Three lower bounds compared for a linear rotor in an axial field

(a) A linear rotor has H = L² + V with V = 10 cos θ + 6 cos²θ, in units of its rotational constant. E₀ is its lowest energy with L_z = 2. Bound E₀ by a solvable potential, by a factorization and by Temple's inequality.
(b) As in (a), with V = 10 cos θ + 10 cos²θ.

Bounds are rounded outwards (lower ones down, upper ones up), and energy variances are rounded up. Gaps, percentages and ratios of misses come from the rounded numbers as printed.

(a) Writing ψ = f(θ) sin²θ e^(2iϕ) turns H into −∇² + V on f, where ∇²f = f″ + 5f′ cot θ, with weight sin⁵θ, and V gains the constant 6. With c = cos θ ∈ [−1, 1] and the constant 6 included, V = 6c² + 10c + 6.

Without V, level n is n(n + 5). Since
  V − 11/6 = 6c² + 10c + 25/6 = 6(c + 5/6)² ≥ 0
min–max gives E₀ ≥ 11/6.

For real W(θ), integrating ‖f′ + Wf‖² by parts gives H = A†A + U, with A = d/dθ + W and U = V + div W − W², where div W = W′ + 5W cot θ. As A†A ≥ 0, E₀ ≥ inf U, and a number lies under U if the difference can be written with no negative term. With W = (bc + a) sin θ, U = b²c⁴ + 2abc³ + (a² − b² + 7b + 6)c² + (−2ab + 6a + 10)c − a² − b + 6, and inf U is largest near a = −1.27 and b = −0.754. For W = (−3c/4 − 51/40) sin θ,
  div W = −21c²/4 − 153c/20 + 3/4 and W² = −9c⁴/16 − 153c³/80 − 1701c²/1600 + 153c/80 + 2601/1600
  U = 9c⁴/16 + 153c³/80 + 2901c²/1600 + 7c/16 + 8199/1600
  U − 61/12 = (c + 1/6)²[(c + 1)(9c/16 + 93/80) + 71/1600] + (1/64)(c − 61/150)² + 37/7500 ≥ 0
so E₀ ≥ 61/12 > 5.0833.

Let E₁ be the next level in this sector. Without V, level n is n(n + 5). Since
  V − 11/6 = 6c² + 10c + 25/6 = 6(c + 5/6)² ≥ 0
min–max gives E₁ ≥ 6 + 11/6 = 47/6. If E₁ ≥ ρ, then (H − E₀)(H − ρ) ≥ 0, so a state of mean energy η < ρ and variance σ² gives Temple's bounds η − σ²/(ρ − η) ≤ E₀ ≤ η.

For f = 1 − 5c/4 + 3c²/8, (H − 5)f = 9c⁴/4 − 15c³/4 − 7c²/8 + 5c/4 + 1/4. Averaging over the normalized measure, ⟨cⁿ⁺²⟩/⟨cⁿ⟩ = (n + 1)/(n + 7) and odd moments vanish, so ⟨c²⟩ = 1/7, ⟨c⁴⟩ = 1/21, ⟨c⁶⟩ = 5/231 and ⟨c⁸⟩ = 5/429. Then
  ‖f‖² = ⟨9c⁴/64 − 15c³/16 + 37c²/16 − 5c/2 + 1⟩ = 3/448 + 37/112 + 1 = 599/448
  (f, (H − 5)f) = ⟨27c⁶/32 − 135c⁵/32 + 423c⁴/64 − 35c³/16 − 75c²/32 + 15c/16 + 1/4⟩ = 45/2464 + 141/448 − 75/224 + 1/4 = 1223/4928
  ‖(H − 5)f‖² = ⟨81c⁸/16 − 135c⁷/8 + 81c⁶/8 + 195c⁵/16 − 479c⁴/64 − 65c³/16 + 9c²/8 + 5c/8 + 1/16⟩ = 135/2288 + 135/616 − 479/1344 + 9/56 + 1/16 = 2533/17472
so η = 5 + (1223/4928)/(599/448) = 34168/6589 and σ² = (2533/17472)/(599/448) − (1223/6589)² < 0.074. Thus E₀ ≥ 34168/6589 − 0.074/(47/6 − 34168/6589) > 5.1576.

So 5.1576 ≤ E₀ ≤ 5.1857, a gap of 0.30% of the height above the bottom of the well (9.35). Numerically (uncertified) E₀ ≈ 5.18212. On the same scale the lower bounds 1.8333, 5.0833 and 5.1576 miss it by 36%, 1.1% and 0.26%, and the upper by 0.038%. Here Temple's inequality comes 0.09882/0.02452 ≈ 4.0 times closer than the factorization.

(b) With c = cos θ ∈ [−1, 1] and the constant 6 included, V = 10c² + 10c + 6.

Without V, level n is n(n + 5). Since
  V − 7/2 = 10c² + 10c + 5/2 = 10(c + 1/2)² ≥ 0
min–max gives E₀ ≥ 7/2.

With W = (bc + a) sin θ, U = b²c⁴ + 2abc³ + (a² − b² + 7b + 10)c² + (−2ab + 6a + 10)c − a² − b + 6, and inf U is largest near a = −1.16 and b = −1.19. For W = (−6c/5 − 47/40) sin θ,
  div W = −42c²/5 − 141c/20 + 6/5 and W² = −36c⁴/25 − 141c³/50 + 19c²/320 + 141c/50 + 2209/1600
  U = 36c⁴/25 + 141c³/50 + 493c²/320 + 13c/100 + 9311/1600
  U − 93/16 = (36/25)(c² + 47c/48 + 1/24)² + (1/25)(c + 5/32)² + 87/25600 ≥ 0
so E₀ ≥ 93/16 > 5.812.

Without V, level n is n(n + 5). Since
  V − 7/2 = 10c² + 10c + 5/2 = 10(c + 1/2)² ≥ 0
min–max gives E₁ ≥ 6 + 7/2 = 19/2.

For f = 1 − c, (H − 6)f = 4c − 10c³. Averaging over the normalized measure, ⟨cⁿ⁺²⟩/⟨cⁿ⟩ = (n + 1)/(n + 7) and odd moments vanish, so ⟨c²⟩ = 1/7, ⟨c⁴⟩ = 1/21 and ⟨c⁶⟩ = 5/231. Then
  ‖f‖² = ⟨c² − 2c + 1⟩ = 1/7 + 1 = 8/7
  (f, (H − 6)f) = ⟨10c⁴ − 10c³ − 4c² + 4c⟩ = 10/21 − 4/7 = −2/21
  ‖(H − 6)f‖² = ⟨100c⁶ − 80c⁴ + 16c²⟩ = 500/231 − 80/21 + 16/7 = 148/231
so η = 6 + (−2/21)/(8/7) = 71/12 and σ² = (148/231)/(8/7) − (1/12)² = 877/1584. Thus E₀ ≥ 71/12 − (877/1584)/(19/2 − 71/12) = 5451/946 > 5.762.

So 5.812 ≤ E₀ ≤ 5.917, a gap of 1.3% of the height above the bottom of the well (8.39). Numerically (uncertified) E₀ ≈ 5.8919. On the same scale the lower bounds 3.500, 5.812 and 5.762 miss it by 29%, 0.95% and 1.5%, and the upper by 0.30%. Here the factorization comes 0.1299/0.0799 ≈ 1.6 times closer than Temple's inequality.